Moment hierarchy for the mixed-field Ising antiferromagnet on the deltoidal trihexagonal lattice with centred squares, J = (1, 1, 1, 1, 1), g = 5, h = 1.2

Spins 1/2 with Pauli matrices X, Y, Z sit on the infinite deltoidal trihexagonal lattice with centred squares. Its 2D cell has twelve sites (A, B1 to B3, C1, C2, D1 to D6), and B1(−1,1) is B1 shifted by (−1,1) cells. Each cell's 36 bonds form five symmetry classes:
class 1, J₁ = 1: A–B1, A–B1(−1,1), A–B2, A–B2(0,1), A–B3, A–B3(−1,0) (making a connected net)
class 2, J₂ = 1: B1–C1, B1–C2, B2–C1, B2–C2(−1,0), B3–C1(0,1), B3–C2 (making a connected net)
class 3, J₃ = 1: B1–D1, B1–D2, B1–D3, B1–D5, B2–D1, B2–D2(−1,0), B2–D4(−1,0), B2–D6(0,−1), B3–D3(0,1), B3–D4, B3–D5, B3–D6 (spokes, making a connected net)
class 4, J₄ = 1: C1–D1, C1–D3, C1–D6(0,−1), C2–D2, C2–D4, C2–D5 (spokes, making three-arm stars)
class 5, J₅ = 1: A–D1, A–D2(−1,1), A–D3(−1,1), A–D4(−1,0), A–D5, A–D6 (spokes, making six-arm stars)
H = Σ J ZᵢZⱼ − h Σ Xᵢ − g Σ Zᵢ counts each bond once, with g = 5 and h = 1.2. Bound the ground-state energy per site, e.

Bounds and proved ranges are rounded outwards (lower ends down, upper ends up). Gaps and percentages come from the printed numbers.

Let z₁, z₂, z₃, z₄, z₅ be the means of ⟨ZZ⟩ over each class, x(A), x(B), x(C), x(D) those of ⟨X⟩ over each letter's sites and m(A), m(B), m(C), m(D) those of ⟨Z⟩ over each letter's sites. Then e = 0.5 z₁ + 0.5 z₂ + z₃ + 0.5 z₄ + 0.5 z₅ − 0.1 x(A) − 0.3 x(B) − 0.2 x(C) − 0.6 x(D) − (5/12)m(A) − 1.25 m(B) − (5/6)m(C) − 2.5 m(D). A site's X term anticommutes with its half of its bonds plus its Z term, of norm 11 at an A site, 9 at a B site, 8 at a C site and 7 at a D site. Their squares add, so e ≥ −(1/12)√(1.2² + 11²) − (1/4)√(1.2² + 9²) − (1/6)√(1.2² + 8²) − (1/2)√(1.2² + 7²) ≥ −8.0914.

Any state bounds e from above. These repeat a unit along the given cell vectors, perhaps with commuting or disjoint gates on top, so that interval arithmetic can evaluate them on the infinite lattice.
optimized unit | repeated by | e ≤
twelve unentangled spins | (1,0) (0,1) | −3.7205
twelve spins with 36 commuting gates exp(−iθSᶻSᶻ), one a bond, in local axes | (1,0) (0,1) | −3.7262
one 12-site cluster | (1,0) (0,1) | −3.7247
one 16-site and one 8-site cluster joined by five 4-site gates | (1,0) (1,−2) | −3.7262

The matrix ⟨P†Q⟩ over any list of operators is positive semidefinite in every state. A ground state averaged over symmetries keeps its energy, so entries can be equated under translations and 12 point operations, and many vanish or coincide by spin symmetries and time reversal. Optimizing over the remaining entries, or moments, is a semidefinite program, whose dual certificate is verified in interval arithmetic. Lists are centred on A, B1, C1 and D1, with 1 included, and reach is the sum of an operator's sites' distances from the centre, in bonds. For example, with A, B1, D1, B2 as sites 0 to 3, the matrix's real part includes
P \ Q | Z₀ | Z₁ | Z₂ | Z₃ | iY₀
Z₀ | 1 | z₁ | z₅ | z₁ | x(A)
Z₁ | z₁ | 1 | z₃ | ⟨Z₁Z₃⟩ | 0
Z₂ | z₅ | z₃ | 1 | z₃ | 0
Z₃ | z₁ | ⟨Z₁Z₃⟩ | z₃ | 1 | 0
iY₀ | x(A) | 0 | 0 | 0 | 1

rung | operators added (how many at each centre) | moments | e ≥ | relative gap to −3.7262 | seconds
1 | X, Y, Z to reach 1 (39+27+21+15); H's own bond strings to reach 1 (12+8+6+4) | 160 | −3.7394 | 0.35% | <0.1
2 | H's own bond strings to reach 3 (60+44+30+30) | 516 | −3.7363 | 0.27% | 0.3
3 | other Pauli strings on bonds to reach 1 (96+64+48+32) | 1244 | −3.7272 | 0.027% | 2
4 | X, Y, Z to reach 2 (111+87+57+69) | 2611 | −3.7268 | 0.016% | 8

Starting from rung 3's −3.7272, each group of operators is either dropped or extended by one shell, and the extensions' gains were used to choose rung 4:
operators | e ≥ if dropped | next reach (how many) | moments | e ≥ if extended
X, Y, Z | −3.7286 | 2 (111+87+57+69) | 2611 | −3.7268
H's own bond strings | −3.7282 | 4 (84+64+42+52) | 1734 | −3.7270
other Pauli strings on bonds | −3.7363 | 2 (192+128+96+64) | 2828 | −3.7271

Rung 4 raises the −8.0914 found by hand to −3.7268, with a separate certificate that isn't printed. So −3.7268 ≤ e ≤ −3.7262. Minimizing and maximizing a mean under rung 3 and e ≤ −3.7262 bounds it too.
symmetry-averaged mean | rung 4, uncertified | best trial state | proved range
z₁ | −0.932 | −0.935 | −0.948 to −0.908
z₂ | −0.495 | −0.495 | −0.570 to −0.419
z₃ | 0.909 | 0.916 | not run
z₄ | −0.489 | −0.496 | not run
z₅ | −0.943 | −0.948 | not run
x(A) | 0.188 | 0.184 | not run
x(B) | 0.304 | 0.299 | not run
x(C) | 0.853 | 0.855 | not run
x(D) | 0.261 | 0.261 | not run
m(A) | −0.977 | −0.983 | not run
m(B) | 0.944 | 0.951 | not run
m(C) | −0.497 | −0.503 | not run
m(D) | 0.964 | 0.964 | 0.955 to 0.972
ZZ on A–C1 (2 steps) | 0.494 | not run | 0.412 to 0.572
ZZ on A–D2 (2 steps) | −0.942 | not run | −0.957 to −0.865
ZZ on A–B1(−1,0) (3 steps) | −0.932 | not run | not run
ZZ on A–D1(1,0) (3 steps) | −0.942 | not run | not run
ZZ on A–C1(1,0) (4 steps) | 0.495 | not run | not run

At other values of h, rung 3 and a state with commuting gates, its repeating unit and angles chosen afresh for each row, give these bounds, beside some of the rung's uncertified means:
h | e ≥ | e ≤ | relative gap | x(A) | x(B) | x(C) | x(D) | ZZ on A–C1
0.45 | −3.5331 | −3.5329 | 0.0057% | 0.07 | 0.10 | 0.42 | 0.09 | 0.90
0.7 | −3.5793 | −3.5790 | 0.0084% | 0.10 | 0.16 | 0.61 | 0.15 | 0.79
0.95 | −3.6443 | −3.6438 | 0.014% | 0.15 | 0.23 | 0.75 | 0.20 | 0.64
1.45 | −3.8266 | −3.8248 | 0.047% | 0.25 | 0.39 | 0.91 | 0.32 | 0.35
1.7 | −3.9411 | −3.9382 | 0.074% | 0.31 | 0.47 | 0.94 | 0.37 | 0.23
2.2 | −4.2100 | −4.2037 | 0.15% | 0.47 | 0.61 | 0.96 | 0.47 | 0.05